He⁺ in a cavity of radius 15 and in an electric field of 0.003, m = 2: a lower bound from the local energy, built term by term

An electron moves at distance r from a nucleus of charge 2 fixed at the origin. An electric field of 0.003 is parallel to z. A hard wall confines it to r ≤ 15. E is the lowest level with angular momentum 2 about the z axis. In atomic units
  H = −∇²/2 + V, with V = 3z/1000 − 2/r.
A large variational calculation gives E ≈ −0.222488 (computed). The task is to prove a lower bound without a basis set.

The configurations are |z| ≤ r with r ≤ 15. The lowest state is unique and has no nodes beyond those that its symmetry forces, so it is χ times a function of r and z, where χ = (x + iy)². As ∇²χ = 0, ∇²(χf) = χΔf, where Δf = ∇²f + 2∇χ·∇f/χ. Then
  |∇r|² = 1, |∇z|² = 1, ∇r·∇z = z/r, Δr = 6/r, Δz = 0.

The local energy of φ = χ exp(−S) is
  W = Hφ/φ = V + ΔS/2 − |∇S|²/2.
For any state ψ of this form, integration by parts gives ⟨ψ|H − W|ψ⟩ = ∫|∇ψ − ψ∇φ/φ|²/2 ≥ 0, so E ≥ inf W (Barta's inequality). Here S must be finite inside the region. It may have cusps, but no kink across a surface, which would add a delta function to W. W is concave in the coefficients of S, so optimizing them is a convex problem with one constraint for each configuration, and only a few constraints are active. Adding a multiple of f to S changes W at the rate Δf/2 − ∇S·∇f. It can raise the best bound by at most its coefficient times the sum of these rates, weighted by the active constraints' Lagrange multipliers. Limits are for ε → 0⁺. Where W diverges, the constraint is that its leading coefficient is not negative, and the rates are those of that coefficient. The rates use the printed coefficients. Multipliers and optimized values are only computed. The multipliers add up to 1, apart from those where W diverges, and negligible ones are left out. “Proved” means that W ≥ the bound, with its denominators cleared, was verified rigorously for all configurations by Bernstein subdivision. Proved bounds are rounded down, and the gaps and their percentages come from the bounds and E as printed.

Start with S = αr + βz + γ ln(15 − r), for which
  W = (3α − 2)/r − β²/2 + 3z/1000 − 3γ/(r(15 − r)) − γ/(2(15 − r)²) − (α − γ/(15 − r))²/2 − βz(α − γ/(15 − r))/r.
With γ = −0.02, β = 0.04 and α = 0.67, E ≥ −0.2399 is proved, which leaves a gap of 0.017 to the computed E.
At the optimum, the active constraints are:
  (1) r = 13.67, z = −13.67 (along −z): multiplier 0.53
  (2) r = 2.53, z = 2.53 (along +z): multiplier 0.47
Constraint (1) lies on z = −r, where
  W = (3α − 2)/r − 3r/1000 − 3γ/(r(15 − r)) − γ/(2(15 − r)²) − (α − β − γ/(15 − r))²/2.

Each new term comes from a scan of simple ones, with constants sized from the variational wave function. Every candidate in turn is added, with all the coefficients roughly optimized, and one is picked by how much of the gap it closes, with a penalty for a long Δf. The other candidates shown are sampled afterwards, favouring those that gain, but leaving out any that beat it or nearly tie. Pairs of the candidates shown are tried too, though some may be skipped. A pair is kept only if it looks clearly better than those tried that include the term picked and have no tiny coefficient. The search also tries dropping a term that it added earlier, or changing any constant in it. These tries are reported only when they are adopted.

Round 1. About 45 candidates are tried for a term δf, including these:
  f = z²/r, Δf = 2/r − 8z²/r³.
  f = z², Δf = 2.
  f = ln(20 + r − z), Δf = 6/(r(20 + r − z)) − 2/(20 + r − z)² + 2z/(r(20 + r − z)²).
  f = z/(20 + r), Δf = 2z/(20 + r)³ − 8z/(r(20 + r)²).
  f = r³z, Δf = 30rz.
With all the coefficients optimized again:
  f | rates at (1), (2) | weighted sum | best δ | bound
  z²/r | −0.86, −1.9 | −1.3 | −0.014 | −0.2295
  z² | −17, −2.6 | −10 | −0.0029 | −0.2299
  ln(20 + r − z) | −0.024, 0.059 | 0.015 | 1.3 | −0.2244
  z/(20 + r) | 0.015, −0.036 | −0.0090 | −1.8 | −0.2269
  r³z | 3800, 50 | 2000 | 0.0000058 | −0.2306
Keep ln(20 + r − z), so that S = αr + βz + γ ln(15 − r) + δ ln(20 + r − z).
With δ = 1.3, γ = −0.07, β = 0.076 and α = 0.606, E ≥ −0.22445 is proved, which leaves a gap of 0.0020.
At the optimum, the active constraints are:
  (1) r = 4.2, z = 0.2 (at 87° to +z): multiplier 0.9
  (2) r = 13, z = −10 (at 140° to +z): multiplier 0.1

Round 2. About 45 candidates are tried for a term ηf, including these:
  f = z/(20 + r).
  f = z/(100 + r²), Δf = 8r²z/(100 + r²)³ − 18z/(100 + r²)².
  f = ln(10 + z²), Δf = 2/(10 + z²) − 4z²/(10 + z²)².
  f = r²z², Δf = 2r² + 22z².
  f = z³, Δf = 6z.
  f = z².
  f = rz, Δf = 8z/r.
With all the coefficients optimized again:
  f | rates at (1), (2) | weighted sum | best η | bound
  z/(20 + r) | −0.0023, 0.011 | −0.00097 | −1.1 | −0.22347
  z/(100 + r²) | −0.00050, 0.00036 | −0.00041 | −3.1 | −0.22321
  ln(10 + z²) | 0.097, −0.093 | 0.078 | 0.0099 | −0.22376
  r²z² | 17, −2000 | −180 | −0.0000079 | −0.22380
  z³ | 0.59, 110 | 12 | 0.000080 | −0.22401
  z² | 0.98, −8.4 | 0.042 | no gain (meaning under about 1% of what is left to gain)
  rz | −0.17, 9.4 | 0.79 | 0.0021 | −0.22282
Keep rz, so that S = αr + βz + γ ln(15 − r) + δ ln(20 + r − z) + ηrz.
With η = 0.00209, δ = 0.19, γ = −0.002, β = 0.0222 and α = 0.6583, E ≥ −0.22283 is proved, which leaves a gap of 0.00034.
At the optimum, the active constraints are:
  (1) r = 4, z = −0.1 (at 91° to +z): multiplier 0.84
  (2) r = 13.6, z = −13.6 (along −z): multiplier 0.08
  (3) r = 13, z = 10 (at 40° to +z): multiplier 0.08

Round 3. About 40 candidates are tried for a term ζf, including these:
  f = ln(5 + r − z), Δf = 6/(r(5 + r − z)) − 2/(5 + r − z)² + 2z/(r(5 + r − z)²).
  f = z³/(20 + r)³, Δf = 6z/(20 + r)³ − 36z³/(r(20 + r)⁴) + 12z³/(20 + r)⁵.
  f = r³, Δf = 24r.
  f = z/(5 + r), Δf = 2z/(5 + r)³ − 8z/(r(5 + r)²).
  f = z/(2 + r), Δf = 2z/(2 + r)³ − 8z/(r(2 + r)²).
  f = r²z².
With all the coefficients optimized again:
  f | rates at (1), (2), (3) | weighted sum | best ζ | bound
  ln(5 + r − z) | −0.0024, −0.032, 0.0066 | −0.0040 | −0.021 | −0.22274
  z³/(20 + r)³ | −0.000022, 0.0063, −0.0031 | 0.00024 | 0.11 | −0.22280
  r³ | 16, −160, −210 | −16 | −0.000015 | −0.22272
  z/(5 + r) | −0.00039, 0.018, −0.017 | −0.00025 | no gain
  z/(2 + r) | −0.00054, 0.018, −0.017 | −0.00037 | no gain
  r²z² | 16, −3700, −2500 | −480 | −0.00000033 | −0.22269
Keep r²z², so that S = αr + βz + γ ln(15 − r) + δ ln(20 + r − z) + ηrz + ζr²z².
With ζ = −0.00000033, η = 0.00215, δ = 0.1, γ = −0.0002, β = 0.0182 and α = 0.66215, E ≥ −0.222688 is proved, which leaves a gap of 0.00020.
At the optimum, the active constraints are:
  (1) r = 3.62, z = −0.13 (at 92° to +z): multiplier 0.73
  (2) r = 13.68, z = 0.02 (at 90° to +z): multiplier 0.25
  (3) r = 13.5, z = −13.5 (along −z): multiplier 0.02

Round 4. About 40 candidates are tried for a term κf, including these:
  f = r³.
  f = z/(10 + r²), Δf = 8r²z/(10 + r²)³ − 18z/(10 + r²)².
  f = ln(10 + r²), Δf = 14/(10 + r²) − 4r²/(10 + r²)².
  f = z²/r.
  f = r² − z², Δf = 12.
With all the coefficients optimized again:
  f | rates at (1), (2), (3) | weighted sum | best κ | bound
  r³ | 17, −210, −160 | −43 | −0.0000019 | −0.222638
  z/(10 + r²) | 0.00056, −0.00022, −0.00083 | 0.00034 | 0.011 | −0.222682
  ln(10 + r²) | 0.045, −0.066, −0.056 | 0.015 | 0.0012 | −0.222671
  z²/r | 0.28, 0.073, −0.81 | 0.21 | 0.000034 | −0.222680
  r² − z² | 1.2, −12, 6 | −2.0 | −0.000019 | −0.222657
Keep r³, so that S = αr + βz + γ ln(15 − r) + δ ln(20 + r − z) + ηrz + ζr²z² + κr³.
With κ = −0.000002, ζ = −0.0000007, η = 0.00218, δ = 0.06, γ = −0.001, β = 0.01632 and α = 0.66385, E ≥ −0.222644 is proved, which leaves a gap of 0.00016.

In all, S = 0.66385r + 0.01632z − 0.001 ln(15 − r) + 0.06 ln(20 + r − z) + 0.00218rz − 0.0000007r²z² − 0.000002r³
gives E ≥ −0.222644. The gap is 0.90% of the first one. Optimized, all the terms give −0.222638, and leaving out one that was added earlier would give:
  without ln(20 + r − z): −0.22285
  without rz: −0.22375
  without r²z²: −0.22272